An acceptor in a spherical valence band under uniaxial strain

The Luttinger parameters are γ₁ = 1 and γ₂ = γ₃ = 0.25. With spin-3/2 matrices J, in effective atomic units, H = 0.8125p² − 0.25(p·J)² + J_z² − 1/r. Enclose E, the lowest level with F_z = L_z + J_z = 3/2 and even parity, in the 3D continuum.

Bounds are rounded outwards (lower ones down, upper ones up). Gaps and percentages come from the printed numbers.

The bands' inverse masses are 0.5 and 1.5. At p = 0 the states J_z = 3/2, 1/2, −1/2, −3/2 have energies 2.25, 0.25, 0.25 and 2.25, so the lowest edge is E₀ = 0.25. The kinetic energy is ½p·Gp for a 12×12 matrix G, whose symmetric choice has eigenvalues 0 (×4), 1.25 (×6) and 2.25 (×2). The momenta commute, so ½iε_abc J_c can be added to G_ab for free, which makes them 0.5 (×10) and 3.5 (×2).

The kinetic energy is at least 0.25p², and the sector's lowest Coulomb level has n = 1, so E ≥ −1/(2·0.5·1²) + 0.25 ≥ −0.75000. From above, the trial function e^(−λr) with nℓ, m, spin = 1s, 0, 3/2 has ⟨H⟩ = 0.5λ² − λ + 2.25, and λ = 1 gives E ≤ 1.75.

To prove E ≥ ε, show that H − ε has no negative eigenvalue. For a share t of the kinetic energy, write H − ε = [t(p² + λ²)/2 − 1/r] + W. The bracket is diagonal in the Sturmians, which are Coulomb functions with the common exponent λ and ⟨1/r⟩ = 1. Its entries are tλn − 1, with n = radial nodes + ℓ + 1, so only the first few are negative. W is a sum of squares ‖Xψ‖². Projecting each Xψ on a few Sturmians can only lower it, and leaves a finite matrix (Bazley–Fox).

Take t = 0.49, λ = 1.7 and ε = −0.45806, so that W = ½p·(G − 0.49)p + diag(2.00001, 0.00001, 0.00001, 2.00001). Drop the last term, which is positive. Let c₁ to c₁₀ be ψ's coefficients on (nℓ, m, spin) = (1s, 0, 3/2), (2s, 0, 3/2), (3s, 0, 3/2), (3d, 2, −1/2), (3d, 1, 1/2), (3d, 0, 3/2), (4s, 0, 3/2), (4d, 2, −1/2), (4d, 1, 1/2), (4d, 0, 3/2). The bracket is nonnegative on all others, and on these it gives
  −0.167c₁² + 0.666c₂² + 1.499c₃² + 1.499c₄² + 1.499c₅² + 1.499c₆² + 2.332c₇² + 2.332c₈² + 2.332c₉² + 2.332c₁₀².
Projected on n ≤ 3, the term in p·(G − t)p adds
  0.3902(c₁ + (√2/3)c₂ − (√3/3)c₃ + 1.132c₄ − 1.132c₅ + (50√6/153)c₆ − (1/3)c₇ + 0.4622c₈ − 0.4622c₉ + 0.3268c₁₀)²
  + 0.4335(c₂ − (√2/2)c₇ + (50/51)c₈ − (50/51)c₉ + (25√2/51)c₁₀)²
  + 0.02020(c₄ − (50/101)c₅ + (25√2/101)c₆ + (√6/6)c₈ − 0.2021c₉ + 0.1429c₁₀)²
  + 0.01525(c₅ − 0.2341c₆ + (√6/6)c₉ − 0.09559c₁₀)²
  + 0.01189(c₆ + (√6/6)c₁₀)²
  + 0.01683(c₈ − (50/101)c₉ + (25√2/101)c₁₀)²
  + 0.01271(c₉ − 0.2341c₁₀)²
  + 0.009907(c₁₀)².
The sum has the diagonal 0.223, 1.19, 1.63, 2.02, 2.02, 1.76, 2.59, 2.85, 2.85, 2.60. Eliminating c₁₀ down to c₁ gives the pivots 2.60, 2.80, 2.73, 2.50, 1.75, 1.92, 1.83, 1.57, 0.968, 0.027. With no negative pivots, E ≥ −0.45806.

Now every square is projected on n ≤ N + 1 and ℓ ≤ max ℓ + 1. The upper bound is Rayleigh–Ritz's on n ≤ N, with its own λ, and both are checked in interval arithmetic.
N | max ℓ | functions | λ | t | lower | upper | gap/binding | seconds, given λ
1 | 0 | 1 | 0.95 | 0.48 | 0.03 | 1.8 | 26 | 0.09
2 | 1 | 2 | 0.75 | 0.48 | 0.11 | 1.8 | 25 | 0.08
3 | 2 | 6 | 0.6 | 0.49 | 0.161 | 0.1844 | 0.35 | 0.09
5 | 4 | 18 | 0.5 | 0.49 | 0.18146 | 0.18246 | 0.015 | 0.1
7 | 5 | 34 | 0.5 | 0.49 | 0.18217 | 0.182353 | 0.0027 | 0.1
10 | 6 | 74 | 0.5 | 0.49 | 0.182255 | 0.1822798 | 3.7e-4 | 0.1
14 | 7 | 122 | 0.5 | 0.49 | 0.1822691 | 0.1822758 | 9.9e-5 | 0.2
20 | 8 | 242 | 0.5 | 0.49 | 0.1822721 | 0.18227375 | 2.4e-5 | 0.3
28 | 10 | 442 | 0.5 | 0.49 | 0.18227309 | 0.18227364 | 8.1e-6 | 0.7
36 | 12 | 698 | 0.5 | 0.49 | 0.18227336 | 0.18227363 | 4.0e-6 | 2
The binding energy obeys 0.06772637 ≤ E₀ − E ≤ 0.06772664, and relative gaps use its lower end. The earlier lower bounds fall short of the best upper one by 1380% (heaviest mass) and 945% (the worked projection).

Keeping only the lowest angular momenta, at N = 20 and the same λ, with t searched afresh:
max ℓ | its weight in ψ at N = 36 (uncertified) | lower | upper
0 | 6.0e-4 | none found | 1.7500
2 | 0.9807 | 0.162 | 0.1843
4 | 0.0183 | 0.18205 | 0.182335
6 | 3.6e-4 | 0.1822682 | 0.1822752

The best Ritz function's moments (uncertified), with the first trial's in brackets, are ⟨1/r⟩ ≈ 0.139 (1.00), ⟨r⟩ ≈ 8.49 (1.50), ⟨p²⟩ ≈ 0.177 (1.00), ⟨J_z⟩ ≈ −0.498 (1.50) and ⟨J_z²⟩ ≈ 0.252 (2.25).

Varying the coefficient of J_z²:
coefficient of J_z² | E₀ | binding at least | at most
0 | 0 | 0.649269 | 0.649317
0.5 | 0.125 | 0.071062 | 0.071083
1 | 0.25 | 0.067726 | 0.067727
2 | 0.5 | 0.066927 | 0.066931
4 | 1 | 0.066589 | 0.066592

The sector's lowest level of H + gJ_z² is concave in g, and its slope is the mean ⟨J_z²⟩. So the chords between lower bounds at ±g and E ≤ 0.18227363 enclose that mean.
g | lower at g | lower at −g | mean ≥ | ≤
0.3 | 0.25766649 | 0.10634031 | 0.2513 | 0.2532
0.03 | 0.18982604 | 0.17471630 | 0.25174 | 0.25192
0.003 | 0.18302882 | 0.18151786 | 0.25173 | 0.25193